Classical Heisenberg spins on the sawtooth chain, with J₁, J₂, J₂′ and J₄

The infinite sawtooth chain has sites (0,0) of type A and (1,1) of type B, repeated with period (2,0), with metric R² = x² + y². Each site has a classical unit vector S in three dimensions, and H = Σ J Sᵢ·Sⱼ, counting each pair once, with couplings labelled by symmetry class.

class | R² | example | pairs per site
1 | 2 | (0,0) to (1,1), A–B | 1
2 | 4 | (0,0) to (2,0), A–A | 1/2
2′ | 4 | (−1,1) to (1,1), B–B | 1/2
4 | 16 | (0,0) to (4,0), A–A | 1/2

Bound the ground-state energy per site, E₀, for (J₁, J₂, J₂′, J₄) = (8, 3, 2, 4), (4, 1, 1, 2), (4, 2, −1, 1) and (−10, −4, 5, 1).

Decimal bounds are rounded outwards (lower ones down, upper ones up). Gaps come from the printed bounds.

The Luttinger–Tisza method relaxes |S| = 1 on every site to ⟨|S|²⟩ = 1 on average. The energy is then a quadratic form in Fourier modes, so E₀ ≥ min λ(k), where λ is the lowest eigenvalue of Λ = ½ Σ J e^(ik·r), summed over the separations r from one sublattice to another. Here k·r = ux, and the sublattices are those of (0,0) and (1,1). The nonzero upper entries are
Λ₁₁ = J₂ cos 2u + J₄ cos 4u
Λ₁₂ = J₁ cos u
Λ₂₂ = J₂′ cos 2u

Symmetric points of the zone, with some exact eigenvalues, are:
k₁ = 0°
k₂ = 90°: −J₂′, J₄ − J₂

For (8, 3, 2, 4), in terms of each class's mean C = ⟨Sᵢ·Sⱼ⟩, the energy per site is E = 8C₁ + (3/2)C₂ + C₂′ + 2C₄ ≥ −25/2. A squared sum of the spins a, b, c, … of a cluster is never negative, and averaging it over the cluster's symmetry images constrains these means. Brackets give the classes of its pairs. Elaborate squares can do better than simple ones, but are listed only where they match the best bound from λ.
On the right triangle a (0,0), b (2,0), c (1,1) [ac, bc in class 1; ab in 2], ⟨|a + b + 2c|²⟩ = 6 + 8C₁ + 2C₂, so L₁ = 3 + 4C₁ + C₂ ≥ 0.
On the right triangle a (0,0), b (−1,1), c (1,1) [ab, ac in 1; bc in 2′], L₂ = ⟨|a + b + c|²⟩ = 3 + 4C₁ + 2C₂′ ≥ 0. So E + 8 = (3/2)L₁ + (1/2)L₂ + 2(1 + C₄) ≥ 0.
In floating point, λ = −3.8815, −2 at the symmetric points. The least found is −8, at k = 45°. The eigenvector there would need |S|² = (4/3, 2/3) on the sublattices.
Lyons and Kaplan fix ⟨|S|²⟩ on each type of site, so a shift of Λ’s diagonal that sums to zero costs unit spins nothing. Adding 99/50 on A and −99/50 on B lifts the least λ to −7.6626, at k = 44°. A grid of N steps along each reciprocal period misses at most B(2π/N)²/8, where B sums bounds on Λ's second derivatives in those phases. With B = 21, the grid N = 8192 (refined only where needed, in interval arithmetic) has the least λ = −7.662598, and so proves E₀ ≥ −7.6626.
Coplanar spins at azimuth k·r + φ on the site at r (one φ for each sublattice), with k = 44°, φ = (0°, 180°), all at polar angle 90° (as whenever none is given), have C = (−0.71934, 0.03490, 0.03490, −0.99756) and E ≤ −7.6625. So −7.6626 ≤ E₀ ≤ −7.6625. Relative to the size of the upper bound, the gaps were 63% (bonds), 4.4% (squares) and 0.0013% (Lyons–Kaplan, all from the grid and rounding).

For (4, 1, 1, 2), E = 4C₁ + (1/2)C₂ + (1/2)C₂′ + C₄ ≥ −6.
On the sites of L₂, ⟨|2a + b + c|²⟩ = 6 + 8C₁ + 2C₂′, so L₃ = 3 + 4C₁ + C₂′ ≥ 0. So E + 4 = (1/2)L₁ + (1/2)L₃ + (1 + C₄) ≥ 0.
Here λ = −2.1231, −1 at the symmetric points. The least found is −4.0095, at k = 43.4°. That is weaker than the bound so far. The eigenvector there would need |S|² = (1.32, 0.68) on the sublattices.
Adding 49/50 on A and −49/50 on B lifts the least λ to −3.8468, at k = 42.5°. With B = 10, the grid N = 8192 has the least λ = −3.84677, and so proves E₀ ≥ −3.8468.
Coplanar spins with k = 42.5°, φ = (0°, 180°) have C = (−0.73728, 0.08716, 0.08716, −0.98481) and E ≤ −3.8467. So −3.8468 ≤ E₀ ≤ −3.8467. The gaps were 56% (bonds), 4.0% (squares) and 0.0026% (Lyons–Kaplan, all from the grid and rounding).

For (4, 2, −1, 1), E = 4C₁ + C₂ − (1/2)C₂′ + (1/2)C₄ ≥ −6. Better, E + 4 = L₁ + (1/2)(1 − C₂′) + (1/2)(1 + C₄) ≥ 0.
Here λ = −3.4721, −1 at the symmetric points. The least found is −7/2, at k = 30°. With B = 7, the grids N = 8, 64, 8192 have the least λ = −3.4912, −3.49976, −7/2, and so prove E₀ ≥ −4.04, −3.5082, −3.5001. The eigenvector there would need |S|² = (6/7, 8/7) on the sublattices.
Adding −4/25 on A and 4/25 on B lifts the least λ to −3.4889, at k = 34.5°. With B = 7, the grid N = 8192 has the least λ = −3.488899, and so proves E₀ ≥ −3.4889.
Coplanar spins with k = 34.5°, φ = (0°, 180°) have C = (−0.824126, 0.358368, 0.358368, −0.743145) and E ≤ −3.4888. So −3.4889 ≤ E₀ ≤ −3.4888. The gaps were 72% (bonds), 15% (squares), 0.32% (Luttinger–Tisza) and 0.0029% (Lyons–Kaplan, all from the grid and rounding).

For (−10, −4, 5, 1), E = −10C₁ − 2C₂ + (5/2)C₂′ + (1/2)C₄ ≥ −15.
On the sites of L₂, ⟨|2a − b − c|²⟩ = 6 − 8C₁ + 2C₂′, so L₄ = 3 − 4C₁ + C₂′ ≥ 0.
On (−2,0), (0,0), (2,0) [ab, bc in 2; ac in 4], ⟨|2b − a − c|²⟩ = 6 − 8C₂ + 2C₄, so L₅ = 3 − 4C₂ + C₄ ≥ 0. So E + 9 = (5/2)L₄ + (1/2)L₅ ≥ 0.
Here λ = −9.7703, −5 at the symmetric points. The least found is −9.7703, at k₁. That is weaker than the bound so far. The eigenvector at 0° would need |S|² = (1.37, 0.63) on the sublattices.
Adding 4 on A and −4 on B lifts the least λ to −9, at k₁ and k₂.
Collinear spins with k = 0°, φ = (0°, 0°) have C = (1, 1, 1, 1) and E = −9. So E₀ = −9. The gaps were 67% (bonds) and 0 (squares).